A dilute two-dimensional Bose gas with four repulsive steps

Spinless bosons fill the plane, with ħ = mass = 1 and a pair potential v(r) that is 100 up to r = 0.1, 9 up to r = 0.6, 2.25 up to r = 0.9, 1 up to r = 1 and 0 beyond. We bound the ground-state energy per particle, e, in the thermodynamic limit, at the densities n = 0.002, n = 5×10⁻⁷, n = 5×10⁻¹⁴ and n = 2×10⁻⁴².

Bounds on e are rounded outwards (lower ones down, upper ones up), and the gaps between them come from the printed numbers. Each k² is rounded down.

Solve ∇²f = vf outwards, with I₀(κr) and K₀(κr), κ = √v: κ = 10 gives f′/f = 4.464 at r = 0.1, κ = 3 gives f′/f = 2.102 at r = 0.6, κ = 1.5 gives f′/f = 1.327 at r = 0.9 and κ = 1 gives f′/f = 1.1456 at r = 1. Matching ln(r/a) gives the scattering length a = exp(−1/1.1456) = 0.4177. Energies marked * are in units of the dilute limit, 2πn/|ln na²|.

Dyson's lemma. If −∇²f + vf = k²f has f > 0 and f′ ≥ 0 up to R, then integrating along rays in the other particles' Voronoi cells gives H ≥ k²X/2, where X counts the particles with a neighbour within R. The others form a packing, so their share is at most 2/(√3 nR²) (Thue), and e ≥ k²(1 − share)/2.

From above, take such an f with f′(b) just above 0, scaled to 1 from b on. Its product over pairs has e = (n/2)∫g(v − ½∇²ln f) (Jackson–Feenberg). The bracket is nonnegative, and as f ≤ 1 the pair distribution obeys g ≤ f²/(1 − h)², with h = n∫(1 − f²). So e ≤ e₂/(1 − h)², where e₂ = (n/2)∫(f′² + vf²).

Quantity | n = 0.002 | n = 5×10⁻⁷ | n = 5×10⁻¹⁴ | n = 2×10⁻⁴²
na² | 0.000349 | 8.72×10⁻⁸ | 8.72×10⁻¹⁵ | 3.49×10⁻⁴³
R | 33 | 2100 | 6.7×10⁶ | 1.1×10²¹
k² | 0.000501 | 5.82×10⁻⁸ | 2.81×10⁻¹⁵ | 3.4×10⁻⁴⁴
packed share | 0.530 | 0.5237 | 0.5145 | 0.477
e* ≥ | 0.0745 | 0.0717 | 0.0702 | 0.0691
b | 10 | 600 | 2×10⁶ | 3×10²⁰
h | 0.10301 | 0.04002 | 0.02076 | 0.00592
e₂* | 1.33813 | 1.15430 | 1.06897 | 1.0231
e* ≤ | 1.6632 | 1.2526 | 1.1148 | 1.0354

Cells (Lieb–Yngvason). In Neumann cells of side ℓ, keep a share η of the kinetic energy, with gap Δ = ηπ²/(2ℓ²), and turn the rest into UX, with U = (1 − η)k²/2. In the constant state |0⟩ of p particles, let q be the chance that a pair is within R, and q₀ ≤ 1 its value without walls. Then ⟨X⟩ ≥ x = p(q/q₀)(1 − (1 − q₀)^(p−1)), and counting pairs gives ⟨X²⟩/⟨X⟩ ≤ w = min(p, p(p − 1)q[2 + (p − 2)(4q₀ + (p − 3)q)]/x). Since X ≥ X|0⟩⟨0|X/⟨X⟩, the cell's energy Eₚ is at least the smaller root of E² − (Δ + Uw)E + ΔUx, and E₁ = 0. If Eₚ ≥ μp − c up to a p at which Eₚ ≥ μp, superadditivity extends that to all p, and e ≥ μ − c/(nℓ²). The tables show a few p, and their x, w and Eₚ* use unrounded inputs.

n = 0.002: ℓ = 31, R = 11, k² = 0.0064 and η = 0.63 give Δ* = 2.05, U* = 0.750 and q = 0.2843. Take μ* = 0.2027.
p | 2 | 3 | 4
x | 0.5687 | 1.369 | 2.240
w | 2.000 | 3.000 | 4.000
Eₚ* | 0.2662 | 0.5630 | 0.8128
Eₚ* − μ*p | −0.1392 | −0.0451 | 0.002
The worst of all p ≤ 4 is p = 1, so e* ≥ 0.2027 − 0.2027/1.922, which certifies 0.0972.

n = 5×10⁻⁷: ℓ = 2000, R = 610, k² = 8.19×10⁻⁷ and η = 0.59 give Δ* = 3.77, U* = 0.869 and q = 0.2209. Take μ* = 0.2778.
p | 2 | 4 | 6
x | 0.4418 | 1.952 | 3.730
w | 2.000 | 4.000 | 6.000
Eₚ* | 0.2765 | 1.028 | 1.670
Eₚ* − μ*p | −0.2791 | −0.0832 | 0.0032
The worst of all p ≤ 6 is p = 2, so e* ≥ 0.2778 − 0.2791/2, which certifies 0.138.

n = 5×10⁻¹⁴: ℓ = 6.3×10⁶, R = 2×10⁶, k² = 3.41×10⁻¹⁴ and η = 0.4 give Δ* = 5.12, U* = 1.05 and q = 0.2364. Take μ* = 0.3720.
p | 2 | 4 | 6
x | 0.4727 | 2.033 | 3.812
w | 2.000 | 4.000 | 6.000
Eₚ* | 0.3722 | 1.380 | 2.235
Eₚ* − μ*p | −0.3718 | −0.108 | 0.003
The worst of all p ≤ 6 is p = 1, so e* ≥ 0.3720 − 0.372/1.9845, which certifies 0.184.

n = 2×10⁻⁴²: ℓ = 1.2×10²¹, R = 2.9×10²⁰, k² = 5.03×10⁻⁴³ and η = 0.36 give Δ* = 9.60, U* = 1.25 and q = 0.1475. Take μ* = 0.4644.
p | 2 | 6 | 9
x | 0.2951 | 3.074 | 5.807
w | 2.000 | 6.000 | 9.000
Eₚ* | 0.3005 | 2.534 | 4.183
Eₚ* − μ*p | −0.6283 | −0.2524 | 0.0034
The worst of all p ≤ 9 is p = 2, so e* ≥ 0.4644 − 0.6283/2.88, which certifies 0.246.

Result | n = 0.002 | n = 5×10⁻⁷ | n = 5×10⁻¹⁴ | n = 2×10⁻⁴²
e* ≥, cells reoptimized for Temple's Ux(Δ − Uw)/(Δ − Ux) | 0.0784 | 0.102 | 0.150 | 0.227
best gap/upper bound | 94% | 89% | 83% | 76%